Exactly solvable pieces for the spin-1 Heisenberg model on a partly bond-decorated kisrhombille lattice, J = (3/4, 1, 1/3, 1)

Spins 1 sit on the infinite kisrhombille lattice with an extra site on each bond of one kind. Its 2D cell has twelve sites (A, B1, B2, C1 to C3, D1 to D6), and B1(1,0) is B1 shifted by (1,0) cells. Each cell's 24 bonds form four symmetry classes:
class 1, J₁ = 3/4: A–B1, A–B1(1,0), A–B1(0,1), A–B2, A–B2(1,0), A–B2(1,−1) (original bonds, making a connected net)
class 2, J₂ = 1: B1–C1, B1–C2, B1–C3(0,−1), B2–C1, B2–C2(−1,1), B2–C3 (original bonds, making a connected net)
class 3, J₃ = 1/3: A–D1, A–D2, A–D3, A–D4, A–D5, A–D6 (making six-arm stars)
class 4, J₄ = 1: C1–D1, C1–D5(−1,0), C2–D3(0,−1), C2–D4, C3–D2, C3–D6(−1,1) (making three-site paths)
H = Σ J Sᵢ·Sⱼ counts each bond once, with ħ = 1. Bound the ground-state energy per site, e.

Decimal bounds are rounded outwards (lower ones down, upper ones up). Gaps and percentages come from the printed numbers.

Let cₖ be the mean of ⟨S·S⟩ over class k. The classes have 1/2, 1/2, 1/2 and 1/2 bonds per site, so e = (3/8)c₁ + (1/2)c₂ + (1/6)c₃ + (1/2)c₄. An operator inequality on a small piece, averaged over its symmetry copies, constrains c₁, c₂, c₃ and c₄ in any state. Minimizing e under such constraints gives a lower bound. A piece's sites are numbered as listed, and a sum of spins shares its letter with its quantum number.

Single bonds allow −2 ≤ c₁, c₂, c₃, c₄ ≤ 1, so e ≥ −37/12, with the optimum c = (−2, −2, −2, −2).

Stars.
(a) On the four-arm star {C1, B1, B2, D1, D5(−1,0)}, K = S₂+S₃+S₄+S₅ and T = S₁+K give S₁·K = (1/2)T(T+1) − (1/2)K(K+1) − 1, with minimum −5 at (K, T) = (4, 3) (next −4 at (3, 2), then −3 at (2, 1)). Its bonds 1–2, 1–3 (class 2) and 1–4, 1–5 (class 4) give 2c₂ + 2c₄ ≥ −5, which the last optimum's −8 violates.
(b) On the six-arm star {A, B1, B2, B1(1,0), B1(0,1), B2(1,0), B2(1,−1)}, K = S₂+…+S₇ and T = S₁+K give S₁·K = (1/2)T(T+1) − (1/2)K(K+1) − 1, with minimum −7 at (K, T) = (6, 5) (next −6 at (5, 4), then −5 at (4, 3)). Its six bonds of class 1 give 6c₁ ≥ −7, which the last optimum's −12 violates.
(c) On the twelve-arm star {A, B1, B2, D1, D2, D3, D4, D5, D6, B1(1,0), B1(0,1), B2(1,0), B2(1,−1)}, K = S₂+…+S₁₃ and T = S₁+K give S₁·K = (1/2)T(T+1) − (1/2)K(K+1) − 1, with minimum −13 at (K, T) = (12, 11) (next −12 at (11, 10), then −11 at (10, 9)). Its six class-1 and six class-3 bonds give 6c₁ + 6c₃ ≥ −13, which the last optimum's −24 violates.
By (a), (b) and (c), e = (1/4)(2c₂ + 2c₄) + (5/144)(6c₁) + (1/36)(6c₁ + 6c₃) ≥ −5/4 − 35/144 − 13/36 = −89/48, now at c = (−7/6, −7/6, −1, −4/3).

Complete multipartite pieces.
(d) On the square {A, C1, B1, B2} (opposite corners first), K = S₁+S₂, L = S₃+S₄ and T = K+L give K·L = (1/2)T(T+1) − (1/2)L(L+1) − (1/2)K(K+1), with minimum −6 at (K, L, T) = (2, 2, 0) (next −5 at (2, 2, 1)). Its bonds 1–3, 1–4 (class 1) and 2–3, 2–4 (class 2) give 2c₁ + 2c₂ ≥ −6, which the last optimum's −14/3 satisfies.
They gain nothing, as c = (−7/6, −7/6, −1, −4/3) still satisfies all 5 inequalities kept for these pieces. The others aren't listed here.

Trial states give upper bounds.
Put B1, B2, D1, D2, D3, D4, D5 and D6 down and A, C1, C2 and C3 up in every cell. Then 6 of 6, 6 of 6, 6 of 6 and 6 of 6 bonds are antiparallel, so c = (−1, −1, −1, −1) and e ≤ −37/24 < −1.5416.
On each antiparallel bond of class 1, 2 or 4, with i up and j down, now apply exp(−2iθ SˣᵢSʸⱼ), and write s = sin θ, u = cos θ. These gates commute, and a partner of spin S shortens a site's mean spin by u^(2S). Summing 2S over a site's partners gives m = 12 (A, B1, B2), 8 (C1, C2, C3) and 2 (D1, D2, D3, D4, D5, D6). With g = uᵐ⁻¹, a gated bond's ⟨S·S⟩ is multiplied by gᵢgⱼ + s(gᵢ + gⱼ), and any other's by u^(2S) for each partner that its ends don't share:
  c₁ = −u²² − 2su¹¹
  c₂ = −u¹⁸ − su⁷ − su¹¹
  c₃ = −u¹⁴
  c₄ = −u⁸ − su − su⁷
At s = 0.11, c ≈ (−1.0804, −1.1045, −0.9183, −1.1672) and e ≤ −1.6940.

Each row keeps the pieces above it, except in the last column. Gaps run from the exact fractions above to the −1.6940 of the gated state, relative to its magnitude.
pieces added | inequalities kept for these pieces (the strongest for each left side) | e ≥ | gap | e ≥ from these and single bonds
single bonds | 8 | −3.0834 | 82% | −3.0834
stars | 18 | −1.8542 | 9.5% | −1.8542
complete multipartite pieces | 5 | −1.8542 | 9.5% | −2.3750
The last column also rests on:
  2c₁ + 2c₂ + c₃ + c₄ ≥ −8, from equal weights on the complete bipartite graph of 2 + 3 sites {A, C1, B1, B2, D1}
  for complete multipartite pieces, e = (1/8)c₂ + (1/3)c₄ + (1/48)(2c₁ + 2c₂) + (1/6)(2c₁ + 2c₂ + c₃ + c₄) ≥ −1/4 − 2/3 − 1/8 − 4/3 = −19/8
Of the inequalities kept in all rows together, 18 aren't printed above, as no bound in the table needs them.

So −1.8542 ≤ e ≤ −1.6940. The gated state leaves slack 0.4566 in (a), 0.5176 in (b) and 1.0078 in (c). Multiplied by 1/4, 5/144 and 1/36, that is 71.3%, 11.2% and 17.5% of the gap of 0.1602. With e ≤ −1.6940, single bonds and the lettered inequalities force −1.167 ≤ c₁ ≤ −0.397; c₂ ≤ −0.179; −1.769 ≤ c₃ ≤ −0.039; c₄ ≤ −0.249.

Varying J₃ alone also uses:
  6c₃ ≥ −7, from equal weights on the six-arm star {A, D1, D2, D3, D4, D5, D6}
The bound is then a broken line:
J₃ | optimal c | e ≥
0 to 3/4 | (−7/6, −7/6, −1, −4/3) | −27/16 − (1/2)J₃
3/4 to 2 | (−1, −1, −7/6, −3/2) | −13/8 − (7/12)J₃